Gap of a frustration-free condensate with 4 modes

N bosons with annihilators a, b, c, d have the Hamiltonian H/N, where H = 2B₁†B₁ + B₂†B₂ + 3B₃†B₃ + B₄†B₄ + 2B₅†B₅ + 3B₆†B₆ and
B₁ = a² − ab
B₂ = ab − b²
B₃ = ac − bc
B₄ = ad − bd
B₅ = ad − c²
B₆ = bd − c²
Bound the least nonzero level Δ as N → ∞.

All bounds are rounded outwards (lower ones down, upper ones up). The percentage width comes from the printed bounds.

H is a sum of positive terms hᵢⱼ, one for each pair of particles. On monomials in the creation operators it acts by differentiation, and is an integer matrix. It conserves n(c) + 2n(d). Two particles: H = [[4,−2,0], [−4,3,−2], [0,−1,2]] on a²,ab,b²; H = [[3,−3], [−3,3]] on ac,bc; H = [[3,−1,−4], [−1,4,−6], [−2,−3,10]] on ad,bd,c²; and H = 0 on any other pair. So a pair term has norm at most 12.654.

Upper bounds. A condensate φ on which every B vanishes has zero energy. Move one boson to an eigenvector of the weighted sum of ∇B∇Bᵀ/|φ|². That state is an eigenstate of H/N up to an error of order 1/√N, so each nonzero eigenvalue x is at least Δ. A search for condensates with low x gave these examples. By amplitudes a:b:c:d,
0:0:0:1 has [[3,−1,0,0], [−1,4,0,0], [0,0,0,0], [0,0,0,0]], x²(x² − 7x + 11) = 0, so Δ ≤ (7 − √5)/2 ≤ 2.38197.
1:1:0:0 has [[3,−3,0,0], [−3,3,0,0], [0,0,0,0], [0,0,0,5]]/2, x²(2x − 5)(x − 3) = 0, so Δ ≤ 5/2.
36:36:6:1 has [[3999,−3997,−24,72], [−3997,4000,−36,108], [−24,−36,720,−2160], [72,108,−2160,6480]]/2629, x²(6911641x² − 39958171x + 57594071) = 0, so Δ ≤ 2.740.
1:1:1:1 has [[9,−7,−4,2], [−7,10,−6,3], [−4,−6,20,−10], [2,3,−10,5]]/4, x²(16x² − 176x + 451) = 0, so Δ ≤ (22 − √33)/4 ≤ 4.064.
1:1:2:4 has [[63,−31,−32,8], [−31,79,−48,12], [−32,−48,80,−20], [8,12,−20,5]]/22, x²(242x² − 2497x + 6275) = 0, so Δ ≤ 4.331.

Lower bounds. H² sums products of pair terms that coincide (≥ 0), share one particle (T) or are disjoint (R ≥ 0). If T + tR ≥ κH for n particles and some fixed t, averaging over the n-subsets of N particles gives T + tR(n − 3)/(N − 3) ≥ κH(N − 2)/(n − 2). For large N the left side is at most H², so Δ ≥ κ/(n − 2). For n = 3, κ is the least generalized eigenvalue away from the zero mode. On the classes of connected states on which H acts:
a³,a²b,ab²,b³: H = [[12,−4,0,0], [−12,10,−6,0], [0,−6,8,−6], [0,0,−2,6]], T = [[120,−60,20,0], [−180,122,−70,24], [60,−70,68,−54], [0,8,−18,30]], 3κ³ − 66κ² + 399κ − 640 = 0, κ = 2.566
a²c,abc,b²c: H = [[10,−5,0], [−10,9,−8], [0,−4,8]], T = [[90,−63,36], [−126,108,−90], [36,−45,54]], 20κ² − 315κ + 891 = 0, κ = 3.696
a²d,abd,ac²,b²d,bc²: H = [[10,−3,−4,0,0], [−6,10,−6,−4,−4], [−4,−3,16,0,−6], [0,−2,0,10,−6], [0,−2,−6,−6,16]], T = [[74,−39,−40,8,36], [−78,80,−28,−56,2], [−40,−14,164,48,−144], [8,−28,48,68,−68], [36,1,−144,−68,174]], 891κ⁴ − 26903κ³ + 261426κ² − 924722κ + 1050612 = 0, κ = 2.342
acd,bcd,c³: H = [[6,−4,−12], [−4,7,−18], [−2,−3,30]], T = [[40,−3,−222], [−3,66,−378], [−37,−63,600]], 26κ² − 652κ + 2631 = 0, κ = 5.054
ad²,bd²,c²d: H = [[6,−2,−4], [−2,8,−6], [−4,−6,10]], T = [[20,−14,−6], [−14,34,−20], [−6,−20,26]], κ² − 7κ + 11 = 0, κ = (7 − √5)/2
So Δ ≥ 2.34.
For n = 4, t = 1, κ is the least generalized eigenvalue away from the zero mode. On the worst classes of connected states on which H acts:
a⁴,a³b,a²b²,ab³,b⁴: H = [[24,−6,0,0,0], [−24,21,−10,0,0], [0,−15,18,−12,0], [0,0,−8,15,−12], [0,0,0,−3,12]], T + R = [[576,−228,56,0,0], [−912,606,−324,108,0], [336,−486,464,−324,120], [0,108,−216,282,−264], [0,0,20,−66,144]], 10κ⁴ − 711κ³ + 16872κ² − 154668κ + 444496 = 0, κ = 5.325
a³c,a²bc,ab²c,b³c: H = [[21,−7,0,0], [−21,19,−12,0], [0,−12,17,−15], [0,0,−5,15]], T + R = [[462,−234,80,0], [−702,536,−358,168], [240,−358,410,−396], [0,56,−132,228]], 210κ³ − 11697κ² + 187770κ − 814472 = 0, κ = 7.022
a³d,a²bd,a²c²,ab²d,abc²,b³d,b²c²: H = [[21,−5,−4,0,0,0,0], [−15,20,−6,−8,−4,0,0], [−6,−3,26,0,−8,0,0], [0,−8,0,19,−6,−9,−4], [0,−4,−16,−6,25,0,−14], [0,0,0,−3,0,18,−6], [0,0,0,−2,−7,−9,24]], T + R = [[414,−170,−112,36,52,0,0], [−510,440,−72,−260,−38,60,88], [−168,−36,624,72,−346,0,108], [108,−260,144,364,−124,−282,12], [156,−38,−692,−124,686,180,−580], [0,20,0,−94,60,282,−160], [0,44,108,6,−290,−240,532]], κ = 4.800
a²d²,abd²,ac²d,b²d²,bc²d,c⁴: H = [[16,−4,−4,0,0,0], [−8,17,−6,−6,−4,0], [−8,−6,19,0,−7,−24], [0,−3,0,18,−6,0], [0,−4,−7,−12,20,−36], [0,0,−2,0,−3,60]], T + R = [[224,−104,−70,20,44,96], [−208,266,−76,−172,−24,288], [−140,−76,346,120,−146,−1368], [20,−86,60,268,−136,216], [88,−24,−146,−272,448,−2232], [16,24,−114,36,−186,3000]], κ = 6.428
ad³,bd³,c²d²: H = [[9,−3,−4], [−3,12,−6], [−6,−9,10]], T + R = [[60,−42,−12], [−42,102,−40], [−18,−60,52]], κ² − 14κ + 44 = 0, κ = 7 − √5
So Δ ≥ 2.38196.

Lower bounds on Δ as n grows. Knabe's version uses only the n-particle gap ε and the pair term's norm, and the other columns are κ/(n − 2):
n | largest matrix | gap ε of H ≥ | Knabe (ε − 12.654)/(n − 2) | t = 0 | t = 1 | t = 100 | seconds
3 | 5 | 5.304 | none | 2.342 | 2.342 | 2.342 | 0.05
4 | 7 | 8.28 | none | 2.3732 | 2.38196 | 2.38196 | 0.07
5 | 9 | 11.28 | none | 2.38196 | 2.38196 | 2.38196 | 0.09
7 | 15 | 17.29 | 0.9272 | 2.38196 | 2.38196 | 2.38196 | 0.1
10 | 26 | 26.3 | 1.70 | 2.38196 | 2.38196 | 2.38196 | 0.2
15 | 51 | 41.31 | 2.20 | 2.38196 | 2.38196 | 2.38196 | 0.4
25 | 126 | 66 | 2.31 | 2.38196 | 2.38196 | 2.38196 | 4

So 2.38196 ≤ Δ ≤ 2.38197, a width of under 0.001% of the upper bound. A worst state (uncertified) at n = 25, t = 100 has mean composition 3:1:1:95%, against 0:0:0:100% for the best condensate above.